Weighted clusters for the spin-1/2 XY model on the frustrated bilayer honeycomb lattice, J = (1, 0.2, 1), Δ = 0

Spins 1/2 sit on the infinite frustrated bilayer honeycomb lattice. Its 2D cell has four sites (A1 to A4), and A4(−1,0) is A4 shifted by (−1,0) cells. Each cell's 14 bonds form three symmetry classes:
class 1, J₁ = 1: A1–A4, A1–A4(−1,0), A1–A4(0,−1), A2–A3, A2–A3(1,0), A2–A3(0,1) (in a layer, making separate nets)
class 2, J₂ = 0.2: A1–A3, A2–A4 (rungs, making dimers)
class 3, J₃ = 1: A1–A2, A1–A2(−1,0), A1–A2(0,−1), A3–A4, A3–A4(−1,0), A3–A4(0,−1) (diagonals between the layers, making separate nets)
H = Σ J (SˣᵢSˣⱼ + SʸᵢSʸⱼ + Δ SᶻᵢSᶻⱼ) counts each bond once, with Δ = 0 and ħ = 1. Bound the ground-state energy per site, e.

Bounds are rounded outwards (lower ones down, upper ones up). Gaps and percentages come from the printed numbers.

Let t₁, t₂, t₃ be the means of ⟨SˣSˣ + SʸSʸ⟩ over each class and z₁, z₂, z₃ those of ⟨SᶻSᶻ⟩ over each class. Then e = 1.5 t₁ + 0.1 t₂ + 1.5 t₃. One bond splits by its total Sᶻ, with levels −0.5, 0.5, 0 in classes 1 and 3; −0.1, 0.1, 0 in class 2. Term by term, e ≥ −3 × 0.5 − (1/2) × 0.1 = −1.5500.

Any state bounds e from above. These repeat a unit along the given cell vectors, perhaps with commuting or disjoint gates on top, so that interval arithmetic can evaluate them on the infinite lattice.
optimized unit | repeated by | e ≤
four unentangled spins | (1,0) (0,1) | −0.725 + 10⁻⁶
four spins with 14 commuting gates exp(−iθSᶻSᶻ), one a bond, in local axes | (1,0) (0,1) | −0.7628
one 16-site cluster | (2,−2) (1,1) | −0.7525
one 12-site cluster joined by three 4-site gates | (1,1) (1,−2) | −0.7658

For Anderson's cluster bound, spread one cell's total couplings, 6 for t₁, 0.4 for t₂, 6 for t₃, 0 for z₁, 0 for z₂ and 0 for z₃, over the matching terms in a cluster, to make an operator W. Averaged over its symmetry copies, ⟨W⟩ = 4e in the ground state, so e ≥ λ/4 for its lowest eigenvalue λ. The weights can be tuned, and other terms added with weights that cancel over equivalent places, since neither changes that average. These are six of 45 clusters tried with tuned weights, each the best trade-off of bound and simplicity in its size range, except V, picked as a weaker contrast:
I, A1 with four of its seven neighbours: A1, A3, A4, A4(−1,0), A4(0,−1)
II, A1 with six of its seven neighbours: A1, A4, A4(−1,0), A4(0,−1), A2, A2(−1,0), A2(0,−1)
III, a triangle with six of its nine neighbours: A1, A2, A3, A4(−1,0), A4(0,−1), A3(1,0), A3(0,1), A1(1,0), A1(0,1)
IV, a tetrahedron with its eight neighbours: A1, A2, A3, A4, A1(1,0), A1(0,1), A2(−1,0), A2(0,−1), A3(1,0), A3(0,1), A4(−1,0), A4(0,−1)
V, a class-3 bond with six of its ten neighbours and four further sites: A1, A2, A3, A4, A1(1,0), A1(0,1), A2(−1,0), A2(0,−1), A1(1,−1), A1(−1,1), A2(1,−1), A2(−1,1)
VI, a tetrahedron with its eight neighbours and two further sites: A1, A2, A3, A4, A1(1,0), A1(0,1), A3(1,0), A3(0,1), A2(−1,0), A2(0,−1), A4(−1,0), A4(0,−1), A1(1,−1), A1(−1,1)

The table has certified lower bounds on e, with the number of free weights in brackets. The gap is from a row's best bound to the best trial state's energy, relative to that energy's magnitude, 0.7658.
cluster | sites | bonds by class | equal weights | tuned weights | added pair terms | added four-site terms | gap | seconds
I | 5 | 3+1+3 | −0.9108 | none free | none free | none free | 19% | <0.1
II | 7 | 3+3+3 | −0.8382 | none free | −0.8382 (2) | −0.8382 (12) | 9.5% | 0.2
III | 9 | 5+3+5 | −0.8555 | −0.8271 (10) | −0.8185 (24) | not run | 6.9% | 0.7
IV | 12 | 10+6+10 | −0.8187 | −0.8056 (6) | −0.8055 (10) | not run | 5.2% | 1
V | 12 | 6+2+12 | −0.8594 | −0.8353 (10) | −0.8242 (22) | not run | 7.6% | 3
VI | 14 | 12+6+12 | −0.8252 | −0.8028 (30) | −0.7945 (78) | not run | 3.7% | 34
On VI, tuned weights close 38% of the gap from −0.8252 and added pair terms 14%. The 9 sites of III beat the 12 of V by 0.0057.

Number the sites of IV from 1 to 12. Each row's terms share its weight evenly.
for | terms | equal weight | mean in a ground state of that W | tuned weight
t₁ | 1–4, 2–3 | 1.2 | −0.248 | 4.4
t₁ | 1–11, 1–12, 2–9, 2–10, 3–7, 3–8, 4–5, 4–6 | 4.8 | −0.290 | 1.6
t₂ | 1–3, 2–4 | 2/15 | 0.249 | 0.2
t₂ | 5–9, 6–10, 7–11, 8–12 | 4/15 | 0.271 | 0.2
t₃ | 1–2, 3–4 | 1.2 | −0.248 | 4.4
t₃ | 1–7, 1–8, 2–5, 2–6, 3–11, 3–12, 4–9, 4–10 | 4.8 | −0.290 | 1.6
z₁ | 1–4, 2–3 | 0 | −0.022 | −2.7
z₁ | 1–11, 1–12, 2–9, 2–10, 3–7, 3–8, 4–5, 4–6 | 0 | −0.045 | 2.7
z₂ | 1–3, 2–4 | 0 | 0.001 | −0.1
z₂ | 5–9, 6–10, 7–11, 8–12 | 0 | −0.021 | 0.1
z₃ | 1–2, 3–4 | 0 | −0.022 | −2.7
z₃ | 1–7, 1–8, 2–5, 2–6, 3–11, 3–12, 4–9, 4–10 | 0 | −0.045 | 2.7
Equal weights let t₃ be −0.290 on 1–7 but −0.248 on the equivalent 1–2. Tuning gives these two terms the weights 0.20 and 2.2, and both means become −0.277 in a mixture of the tuned W's lowest states. For total Sᶻ = 0, 1, 2, 3, 4, W's lowest levels are −3.2221, −3.2198, −3.2084, −3.0738, −2.5593, and no other sector goes below the least of them. With these rounded weights, interval Cholesky factorization proves W ≥ −3.2222, so e ≥ −0.8056.

The best lower bound is the table's entry for VI with added pair terms, whose certificate isn't printed. So −0.7945 ≤ e ≤ −0.7658, which is 0.0408 to 0.0695 below the unentangled state's −0.725. Diagonalizing 16 sites with periods (2,−2) (1,1) gives an uncertified −0.7939.
uncertified mean | optimum of cluster VI | best trial state | difference × coefficient in e
t₁ | −0.2733 | −0.2636 | 0.0146
t₂ | 0.2549 | 0.2506 | −0.0004
t₃ | −0.2733 | −0.2636 | 0.0146
z₁ | −0.0311 | −0.0259 | 0.0000
z₂ | −0.0049 | −0.0006 | 0.0000
z₃ | −0.0311 | −0.0259 | 0.0000
The last column adds up to 0.0288, which differs from cluster VI's gap of 0.0287 owing to rounding.

Retuning cluster IV, without added terms, at other values of Δ gives these bounds, beside some of its uncertified means:
Δ | e ≥ | z₁ | z₂ | z₃
−0.6 | −0.7515 | −0.03 | −0.01 | −0.03
−0.4 | −0.7681 | −0.03 | −0.01 | −0.03
−0.2 | −0.7860 | −0.03 | −0.01 | −0.03
0.2 | −0.8274 | −0.04 | −0.001 | −0.04
0.4 | −0.8525 | −0.05 | 0.01 | −0.05
0.8 | −0.9211 | −0.08 | 0.04 | −0.08
Used as a trial state at another Δ, the original ground state has energy e + (1.5 z₁ + 0.1 z₂ + 1.5 z₃)(Δ), which can't be below that row's bound. Since e ≤ −0.7658, Δ = 0.8 gives 1.5 z₁ + 0.1 z₂ + 1.5 z₃ ≥ (−0.9211 + 0.7658)/0.8 ≥ −0.195 and Δ = −0.6 gives 1.5 z₁ + 0.1 z₂ + 1.5 z₃ ≤ (−0.7515 + 0.7658)/(−0.6) ≤ −0.023.